Frustrating spins 1/2 on an 8-site fragment of the face-centred cubic lattice

All 8 sites have spin s = 1/2. H = Σ J Sᵢ·Sⱼ over 12 bonds:
J = 1 on 1–2, 2–4, 2–5, 3–6, 4–6, 4–7, 5–7, 7–8
J = x on 4–5, 4–8, 5–8, 6–7
As x rises from 0, bound the first point x* at which the ground state's total spin changes.

Bounds are rounded outwards (lower ones down, upper ones up), and the intercepts and slopes of the states' lines are rounded up. Percentages come from the printed bounds.

Write H = A + xB. For x ≤ 0, Lieb–Mattis applies to the sublattices {1,3,4,5,8} and {2,6,7}, of spins 5×1/2 = 5/2 and 3×1/2 = 3/2, so S = 1. Let E be the lowest energy with S = 1, and F that of the other 4 sectors. Certified diagonalization (<0.1 s) gives, at x = 0:
S | multiplets | energy ≥ | slope ⟨B⟩ ≤
0 | 14 | −2.974 | 0.305
1 | 28 | −3.345 | 0.789
2 | 20 | −2.177 | 0.768
3 | 7 | −0.534 | 0.802
4 | 1 | 1.999 | 1.001

Split B into solvable pieces, with S(…) summing spins:
  0.5 S(4,5,8)² ≥ 0.5×(1/2)×(3/2) = 0.375
  S₆·S₇ ≥ −(1/2)×(1/2 + 1) = −0.75
Subtract the squares' s(s+1) terms, 1.5×0.75 = 1.125. So B ≥ 0.375 − 0.75 − 1.125 = −1.5. By Weyl, F ≥ −2.974 − 1.5x while E's state at x = 0 gives E ≤ −3.344 + 0.789x, so x* ≥ 0.37/2.289 ≥ 0.161.

E and F are concave, so they lie above their chords and below their states' lines ⟨A⟩ + x⟨B⟩. The spin holds while one of E's lines is under F's chords, and has changed once one of F's lines is under E's chords. A coarse scan first finds the spin changed at x = 0.5, so start there.
x = 0.5: E ≥ −2.992 with line −3.283 + 0.586x, and F ≥ −3.062 (S = 0) with line −2.798 − 0.526x.
  −3.283 + 0.586x minus F's chord is −0.309 at 0 and 0.072 at 0.5, so x* ≥ 0.5×0.309/0.381 ≥ 0.405.
  −2.798 − 0.526x minus E's chord is 0.547 at 0 and −0.069 at 0.5, so x* ≤ 0.5×0.547/0.616 ≤ 0.444.
x = 0.42: E ≥ −3.041 with line −3.307 + 0.637x, and F ≥ −3.023 (S = 0) with line −2.837 − 0.441x.
  [0, 0.42] is safe: at worst, at 0.42, −3.039 < −3.023.
  −3.307 + 0.637x minus F's chord is −0.01646 at 0.42 and 0.0735 at 0.5, so x* ≥ 0.42 + 0.08×0.01646/0.08996 ≥ 0.4346.
  −2.837 − 0.441x minus E's chord is 0.01878 at 0.42 and −0.0655 at 0.5, so x* ≤ 0.42 + 0.08×0.01878/0.08428 ≤ 0.4379.
x = 0.44: E ≥ −3.0275 with line −3.3025 + 0.6252x, and F ≥ −3.0319 (S = 0) with line −2.8278 − 0.4637x.
  −3.3025 + 0.6252x minus F's chord is −0.016916 at 0.42 and 0.004488 at 0.44, so x* ≥ 0.42 + 0.02×0.016916/0.021404 ≥ 0.4358.
  −2.8278 − 0.4637x minus E's chord is 0.018446 at 0.42 and −0.004328 at 0.44, so x* ≤ 0.42 + 0.02×0.018446/0.022774 ≤ 0.4362.

So 0.4358 ≤ x* ≤ 0.4362. The width is 0.092% of the lower end, and Weyl's bound reached 37% of that end. To first order in x, S = 0 would cross at (−2.974 + 3.345)/(0.789 − 0.305) ≈ 0.767. Classical spins start to cant near 0.298. Further diagonalization finds a ground state with S = 0 at x = 0.438, 0.5, 1, 1.5, 2, 3, 5 and 10.